Lower bounds from spin-reflection positivity for a 12-site piece of the triangular lattice in the attractive Hubbard model

The sites, with one orbital each, lie on a triangular grid:

 1
   2   3   4   5
 6   7       8
       9  10  11
            12

The 17 nearest-neighbour bonds are 1–2–3–4–5, 6–7, 9–10–11–12, 2–6, 2–7, 3–7, 4–8, 5–8, 7–9, 8–10, 8–11 and 10–12. The Hamiltonian is H = −t Σ hᵢⱼ + U Σ nᵢ↑nᵢ↓, where hᵢⱼ = Σσ (c†ᵢσ cⱼσ + h.c.) hops along a bond. Here t = 1 and U = −1, so energies are in units of t.

E(N) is the lowest energy of this finite lattice model with N electrons. We certify E(12) and its even neighbours.

Bounds are rounded outwards (lower ones down, upper ones up), unless marked ≈. Differences and percentages come from the printed numbers, and errors marked < are rounded up.

Every multiplet of 12 electrons has a state with six of each spin. Its amplitudes form a 924×924 matrix W, indexed by the up and down occupations a and b. H acts as L(W) = TW + WT + D∘W, where T is the one-body operator for six spinless fermions, ∘ multiplies entries and D(a, b) = −a·b. So D is minus a Gram matrix.

Replacing a Hermitian W by |W| can't raise that term and changes no other, so some lowest state has W₀ ⪰ 0 (Lieb). If W ≻ 0 and L(W) ⪰ eW, then E(12) tr(W₀W) = tr(W₀L(W)) ≥ e tr(W₀W). This matrix form of Barta's bound needs only 924×924 factorizations for 853,776 amplitudes. The one-electron levels are −3.0995, −2.6759, −1.7177, −0.6822, −0.2101, −0.1037, 0.5763, 1, 1.2422, 1.6339, 1.8321 and 2.2046. W = 1 has L(W) = 2T − 6, so the lowest six give e ≈ 2×(−8.4891) − 6 = −22.9782. The best determinant found gives −20.25179 and a converged Lanczos vector −20.39292. Errors below are measured from the latter, as shares of the correlation energy between the two, 0.14113.

The matrix exp(−βT) is a number-projected BCS state, and multiplying its entries by exp(−gD), a Gutzwiller factor, keeps it positive. With tr W² = 1 and δ = 10⁻⁷ added to the diagonal, the largest e and the Rayleigh quotient bracket E(12) (a dash is below −100):

β | g = 0 | g = 0.05 | g = 0.1 | g = 0.2 | g = 0.3
0.3 | [−21.40, −14.7] | [−21.5, −14.4] | [−21.5, −14.1] | [−21.6, −13.6] | [−21.7, −13.0]
0.5 | [−20.95, −17.3] | [−20.99, −17.1] | [−21.04, −16.9] | [−21.13, −16.4] | [−21.23, −15.9]
0.7 | [−21.07, −18.5] | [−20.76, −18.4] | [−20.79, −18.3] | [−20.88, −17.9] | [−20.98, −17.5]
1.5 | [–, −19.93] | [−45, −19.97] | [−24.3, −19.98] | [−20.58, −19.91] | [−20.67, −19.73]
3 | [–, −20.19] | [−58, −20.26] | [−45, −20.317] | [−42, −20.330] | [−39, −20.22]
10 | [–, −20.19] | [–, −20.27] | [–, −20.326] | [–, −20.348] | [–, −20.25]

The best lower bound here, at β = 1.5 and g = 0.2, errs by 133%, and the best upper bound, at β = 10 and g = 0.2, by 32%. The latter state's own lower bound is worse than that of W = 1. Lanczos vectors grown from W = 1 needn't be positive, so δ is tuned for their lower bounds.

steps | least eigenvalue of W | δ | E(12) ≥ | error | E(12) ≤ | error
4 | −0.04 | 0.1 | −21.65 | 891% | −16.837 | >1000%
8 | −0.02 | 0.03 | −20.66 | 189% | −19.731 | 469%
12 | −0.02 | 0.1 | −20.88 | 345% | −20.328 | 46%
16 | −0.005 | 0.1 | −21.20 | 572% | −20.3890 | 2.8%
24 | −10⁻⁴ | 0.003 | −21.24 | 600% | −20.39288 | 0.028%
32 | −8×10⁻⁶ | 10⁻⁴ | −20.430 | 26% | −20.39292 | <0.008%

After 88 Lanczos steps, W's eigenvalues begin 0.984, 0.093, 0.068, 0.061 and 0.059, and 94 of the 924 are below 10⁻⁷. With δ = 10⁻⁹ it proves −20.39293 ≤ E(12) ≤ −20.39292, in 11 s. Other sectors go the same way.

N | size of W | free electrons | E(N) ≥ | E(N) ≤ | E(N) − E(N − 2)
6 | 220 | −14.9862 | −15.9410 | −15.9409 | –
8 | 495 | −16.3506 | −17.9392 | −17.9390 | [−1.9983, −1.9980]
10 | 792 | −16.7708 | −19.2055 | −19.2054 | [−1.2665, −1.2662]
12 | 924 | −16.9782 | −20.3930 | −20.3929 | [−1.1876, −1.1874]
14 | 792 | −15.8256 | −20.3476 | −20.3475 | [0.0453, 0.0455]
16 | 495 | −13.8256 | −19.5470 | −19.5469 | [0.8005, 0.8007]

So at N = 12 the next pair costs 1.2327 to 1.2331 more than the last, against 1.3600 for free electrons.